Pairing of 18 active neutrons in orbits of a spherical Nilsson potential: quasi-spin bounds

Above a frozen core, the model keeps four levels (1f7/2, 0h9/2, 2p3/2, 0i13/2) at ε = 0, 1.3, 2.6, 2.7 MeV, with room for Ω = 4, 5, 2, 7 time-reversed pairs. All 18 neutrons are paired (seniority 0). With p_j pairs in level j, and S₊ = Σ S_j₊ creating a pair in any state,
H = 2.6 p₂ + 5.2 p₃ + 5.4 p₄ − G S₊S₋, G = 0.08 MeV.
Bound the lowest energy E in this sector.

Bounds are rounded outwards (lower ones down, upper ones up), and the terms that go into them to the safe side. Gaps come from the printed numbers, unless stated otherwise.

The levels are quasi-spins 2, 5/2, 1, 7/2, with S_j₊S_j₋ = p_j(Ω_j − p_j + 1). The Fermi sea p = (4, 5, 0, 0) gives E ≤ 13 − 0.08·(4·1 + 5·1) = 12.28. The total quasi-spin is ≤ 9, so its Casimir gives S₊S₋ ≤ 9·10 = 90 and E ≥ 13 − 0.08·90 = 5.8. The state φ that attains 90 fills each level to 1/2, and has energy (1/2)·61.2 − 7.2 ≤ 23.4000.

Schur complement. The state φ draws 9 of 18 places without replacement, so its energy variance is (9·9/17)·[292/18 − (61.2/18)²] ≤ 22.21412. Orthogonal to φ the quasi-spin is ≤ 8, so S₊S₋ ≤ 8·9 and H ≥ 13 − 0.08·72 = 7.24. The lower root of (23.4 − E)(7.24 − E) = 22.21412 gives E ≥ 5.9658.

Cauchy–Schwarz. Here the hole ordering S₊S₋ = S₋S₊ does better. With weights w = 0.07, 0.2, 0.24, 0.49 of sum 1, S₋S₊ ≤ Σ S_j₋S_j₊/w_j, so H ≥ Σ f_j(p_j) with convex f_j:
f₁ = −(0.08/0.07)(p + 1)(4 − p), increments −2.2857, 0, 2.2857, 4.5714
f₂ = 2.6 p − (0.08/0.2)(p + 1)(5 − p), increments 1.4000, 2.2000, 3.0000, 3.8000, 4.6000
f₃ = 5.2 p − (0.08/0.24)(p + 1)(2 − p), increments 5.2000, 5.8667
f₄ = 5.4 p − (0.08/0.49)(p + 1)(7 − p), increments 4.5837, 4.9102, 5.2367, 5.5633, 5.8898, 6.2163, 6.5429
The 9 smallest increments end at 4.5837 (next: 4.6000) and give p = (4, 4, 0, 1), so E ≥ 0 + 8.4 − 0.66667 + 3.44081 ≥ 11.1741.

Two-level pieces. Write H as a sum of three pieces, each with one step of the spectrum and a share of G, so that E is at least the sum of their minima. With q pairs above level k, a piece is tridiagonal in q, for two quasi-spins that Perron–Frobenius makes maximal.
k | piece | quasi-spins | q | lowest ≥
1 | 2.6 q − 0.00008 S₊S₋ | 2, 7 | 5 to 9 | 12.99567
2 | 2.6 q − 0.07984 S₊S₋ | 9/2, 9/2 | 0 to 9 | −1.15559
3 | 0.2 q − 0.00008 S₊S₋ | 11/2, 7/2 | 0 to 7 | −0.00217
Piece 1 has diagonal (12.99568, 15.5952, 18.19504, 20.7952, 23.39568) and off-diagonal −0.00008·(√216, √336, √336, √216). Shifted by −12.99567, its pivots are 1.00×10⁻⁵, 2.46, 5.20, 7.80, 10 > 0.
Piece 3 has diagonal (−0.00216, 0.19688, 0.39624, 0.59592, 0.79592, 0.99624, 1.19688, 1.39784) and off-diagonal −0.00008·(√189, √384, √525, 24, √525, √384, √189). Shifted by 0.00217, its pivots are 1.00×10⁻⁵, 0.0781, 0.398, 0.598, 0.798, 0.998, 1.20, 1.4 > 0.
Summing all three, E ≥ 11.8379.

Pair vibrations (RPA). Close the lowest two levels, with nine pairs and energy 13. Let b = S_j₋/√Ω_j above and S_j₊/√Ω_j below. Then b†b is at most the number of excitations and [b, b†] ≤ 1, so Bogoliubov's sum of squares for true bosons, if stable, still bounds H from below. The modes solve
4/z + 5/(z − 2.6) + 2/(5.2 − z) + 7/(5.4 − z) = 1/0.08.
At z = 3.33023 the left side is at most 1.20112 + 6.84716 + 1.06966 + 3.38202 < 1/0.08, so this chemical potential is stable, and the roots below that are ≤ 0.3101 and 3.33023. Their shifts from the closed levels give the zero-point energy, so E ≥ 13 − (0.3101 − 0) − (3.33023 − 2.6) ≥ 11.9596.

The projected BCS state (S₁₊ + 0.46 S₂₊ + 0.025 S₃₊ + 0.023 S₄₊)⁹|0⟩/9! has a squared norm of about 0.000484, the t⁹ coefficient of (1 + t)⁴ (1 + 0.2116 t)⁵ (1 + 0.000625 t)² (1 + 0.000529 t)⁷. It has ⟨p⟩ ≈ 3.98, 4.89, 0.0318, 0.0944 and, from unrounded values, Σ 2ε_j⟨p_j⟩ ≤ 13.395031 and ⟨S₊S₋⟩ ≥ 16.973069, so E ≤ 13.395031 − 0.08·16.973069 ≤ 12.03719. Barta's least and greatest local energies Hψ/ψ for a converged ψ > 0 (82 components, 10 ms) give 12.02856 ≤ E ≤ 12.02857, with ⟨p⟩ ≈ 3.98, 4.88, 0.0354, 0.106. That upper bound is a gain of 0.25143 MeV on the sea, of which this projected state misses 3.4%.

The column G = 0.08 gives the gap from each lower bound above to 12.02857, as a share of that gain. The other two use their own gains, and retuned, unrounded bounds.
method | G = 0.02 | G = 0.08 | G = 0.32 | time
Casimir | 15757% | 2477% | 115% | <1 ms
Schur | 24022% | 2411% | 81% | <1 ms
Cauchy–Schwarz | 1549% | 340% | 63% | 60 ms
two-level pieces | 41% | 76% | 9.0% | 30 ms
bosons | 1.6% | 27% | 59% | 40 ms